Relaxation rate of a birth–death process with division

A count n = 0, 1, 2, … rises by one at rate b(n) = 12 + 0.5n (inflow + division) and falls by one at rate d(n) = 4n + min(n, 1) (decay + service). Bound the generator's gap Δ, with no cut-off on n.

Bounds are rounded outwards (lower ones down, upper ones up), and the constant B in Hardy's inequality is rounded up. Percentages come from the printed bounds.

For any observable f, the differences f(n+1) − f(n) decay under a tridiagonal matrix whose row n is −d(n), a(n) = b(n) + d(n+1), −b(n+1). Constants drop out, so its lowest level is Δ. A positive trial vector with successive ratios v(n) gives Chen's Barta-type bound Δ ≥ inf κ(n), κ = a(n) − d(n)/v(n−1) − b(n+1)v(n).
With v = 1, κ = 3.5 for n ≥ 1, and runs 4.5, 3.5, 3.5, 3.5, 3.5, 3.5, …. Its least value is at n = 1, so Δ ≥ 7/2.

From π(n+1)/π(n) = b(n)/d(n+1), the equilibrium π runs 0.061, 0.15, 0.20, 0.20, 0.16, 0.11, 0.062, 0.032, 0.015, 0.0065, 0.0026, …, with median 3. Hardy's inequality gives Δ ≥ 1/(4B), where B is the largest product of a tail's probability and the resistance Σ1/(πb) between it and the median. From the unrounded π, the largest on each side are 0.2066 × 0.9283 for n ≤ 1 and 0.2274 × 0.8097 for n ≥ 5. So Δ ≥ 1/(4 × 0.192) ≥ 1.30.

To force κ ≥ x, take p(n) = b(n+1)v(n) from the pivots p(n) = a(n) − x − b(n)d(n)/p(n−1):
n | b | d | a | p at x = 3.54, rounded down | at 3.56, up
0 | 12 | 0 | 17 | 13.46 | 13.44
1 | 12.5 | 5 | 21.5 | 13.31 | 13.29
2 | 13 | 9 | 26 | 13.66 | 13.64
3 | 13.5 | 13 | 30.5 | 14.11 | 14.08
4 | 14 | 17 | 35 | 14.59 | 14.54
5 | 14.5 | 21 | 39.5 | 15.08 | 15
6 | 15 | 25 | 44 | 15.59 | 15.44
7 | 15.5 | 29 | 48.5 | 16.12 | 15.83
8 | 16 | 33 | 53 | 16.7 | 16.09
9 | 16.5 | 37 | 57.5 | 17.4 | 16
10 | 17 | 41 | 62 | 18.4 | 14.88
11 | 17.5 | 45 | 66.5 | 20.16 | 10.02
12 | 18 | 49 | 71 | 23.71 | −20.58
13 | 18.5 | 53 | 75.5 | – | –
As p(12) ≥ (5/4)b(13), continue with v = 5/4. Then κ(13 + j) − 3.54 ≥ 0.675j + 5.81 ≥ 0, so Δ ≥ 3.54. The pivot −20.58 shows that a finite block has a level at or below 3.56, so Δ ≤ 3.56.

The same two tests, with x optimized:
pivots kept | tail v | Δ ≥ | Δ ≤ | width over the best upper bound | seconds
3 | 1 | 3.499 | 8.03 | 128% | 0.03
5 | 1 | 3.499 | 5.21 | 48% | 0.03
8 | 51/50 | 3.537 | 3.86 | 9.1% | 0.03
10 | 51/50 | 3.5458 | 3.625 | 2.2% | 0.03
13 | 51/50 | 3.54836 | 3.5543 | 0.17% | 0.03
15 | 51/50 | 3.54851 | 3.54929 | 0.022% | 0.02
18 | 51/50 | 3.54853 | 3.54857 | 0.0011% | 0.03

So 3.54853 ≤ Δ ≤ 3.54857, a width of 0.0011% of the upper bound. Hardy reaches 37% of that bound, and v = 1 reaches 99%. The test function n has ⟨b⟩/Var n ≈ 13.6/3.83, about 1.00 times that bound (uncertified).